Gap between bands 1 and 2 in the continuum model of graphene twisted by 1.5°

Write wave vectors in the basis of two unit moiré reciprocal vectors, the second 60° anticlockwise of the first, so that G has integer entries and K = (1/3, 1/3). In one valley and in meV, layer 1 has 450 σ·p with p = k + G + K, and layer 2 has 450 σ·p with p = k + G − K. Tunnelling from 2 to 1 is T = Σ (80 + 100 σ·n) exp(iq·r), over q = (−1/3, −1/3), (2/3, −1/3), (−1/3, 2/3), where n is q's direction turned anticlockwise by 90°. Number the bands in order as …, −1, 1, …, continuing from the bare cones. Bound Δ = min E₂(k) − max E₁(k).

Bounds, including those on ‖W‖ and |k| below, are rounded outwards (lower ones down, upper ones up). Percentages and bounds on Δ come from the printed numbers.

T is 80 times one sum of three phases on its diagonal, and 100 times two others off it, and the three sums' squared sizes add up to 9. So W, which is all of H but the kinetic term, has ‖W‖ ≤ 3√(80² + 100²) ≤ 385.

H has no lowest level, so a truncated matrix A gives no bound by itself. In the window |E| < 220, and for |k| ≤ 0.578, an omitted wave keeps a margin d = 450(|G ± K| − 0.578) − 385 − 220. If every d is positive, the omitted block of H − E has an inverse between ±1/d, even while W is being switched on. So by the Schur complement, with N states kept, bands 1 and 2 lie between levels N/2 + 1 and N/2 + 2 of A − R and the same levels of A + R, where R = Σ W|p⟩⟨p|W/d over the omitted states. A bound counts only if it falls inside the window. Where a coarse search puts the edges:

states | least d | E₁ at Γ, in A | certified | E₂ at (0, 1/6), in A | certified
24 | 450(√(7/3) − 0.578) − 605 ≈ −178 | 72.86 | no bound | 97.37 | no bound
48 | 450(√(13/3) − 0.578) − 605 ≈ 72 | 71.78 | [66.7, 75.0] | 96.38 | [91.8, 99.1]
108 | 450(√(25/3) − 0.578) − 605 ≈ 434 | 71.755 | [71.754, 71.757] | 96.326 | [96.325, 96.328]

In A, E₁ is too high with 24 or 48 states, and E₂ is too high with 24 or 48 states. Threefold rotations leave 1/3 of the zone, a polygon with corners Γ = (0, 0), M′ = (1/2, −1/2), M = (0, 1/2), K′ = (2/3, −1/3) and K = (1/3, 1/3).

k | bare cones | E₁ | E₂
Γ | 260, 260 | [71.7, 71.8] | [105.3, 105.4]
M′ | 130, 130 | [26.3, 26.4] | [168.7, 168.8]
K | 0, 260 | [−0.1, 0.1] | [185.8, 185.9]
K′ | 0, 260 | [−0.1, 0.1] | [185.8, 185.9]

A is affine in k. On a triangle, the top Ritz value of A + R in the centre's states up to band 1 is convex, and so greatest at a corner. Six triangles give E₁ ≤ 92.5:

corners | top Ritz value there
Γ, M, (1/6, 1/6) | 90.9, 51.0, 37.4
Γ, (1/3, −1/6), K | 92.5, 42.5, 43.2
Γ, M′, (1/3, −1/6) | 90.9, 51.0, 37.4
(1/6, 1/6), M, K | 38.4, 44.4, 8.6
(1/3, −1/6), M′, K′ | 38.4, 44.4, 8.6
(1/3, −1/6), K′, K | 36.0, 30.9, 59.6

For E₂, add to A − R a large multiple of the projector on the centre's states up to band 1. By its rank, the least eigenvalue is still at most the level that bounds E₂. That is concave, and so least at a corner. Six triangles give E₂ ≥ 60.8:

corners | least eigenvalue there
Γ, (0, 1/4), (1/6, 1/6) | 82.2, 93.8, 123.6
Γ, M′, (1/3, −1/6) | 60.8, 129.8, 124.9
Γ, K′, K | 62.4, 141.0, 141.0
(0, 1/4), M, (1/6, 1/6) | 98.8, 153.6, 116.7
(1/6, 1/6), M, K | 120.8, 147.8, 179.9
(1/3, −1/6), M′, K′ | 120.8, 147.8, 179.9

Conversely, E₁ ≥ 71.754 at Γ and E₂ ≤ 95.476 at about (0, 0.133), found by the bisection below, so Δ ≤ 23.722. The slack is the distance to that, as a share of its size. Now bisect the worst cell repeatedly, each half keeping its parent's bound if that is better.

triangles | max E₁ ≤ | min E₂ ≥ | Δ ≥ | slack | time
6 + 6 | 92.5 | 60.8 | −31.7 | 234% | 0.3 s
24 + 24 | 74.2 | 92.9 | 18.7 | 21% | 1.2 s
100 + 100 | 71.757 | 95.458 | 23.701 | 0.089% | 4.9 s

So 23.701 ≤ Δ ≤ 23.722 meV. Discarding the cells whose bounds rule them out puts the maximum within 0.0046 of Γ and the minimum within 0.030 of (0, 0.133), up to symmetry, so the gap is indirect.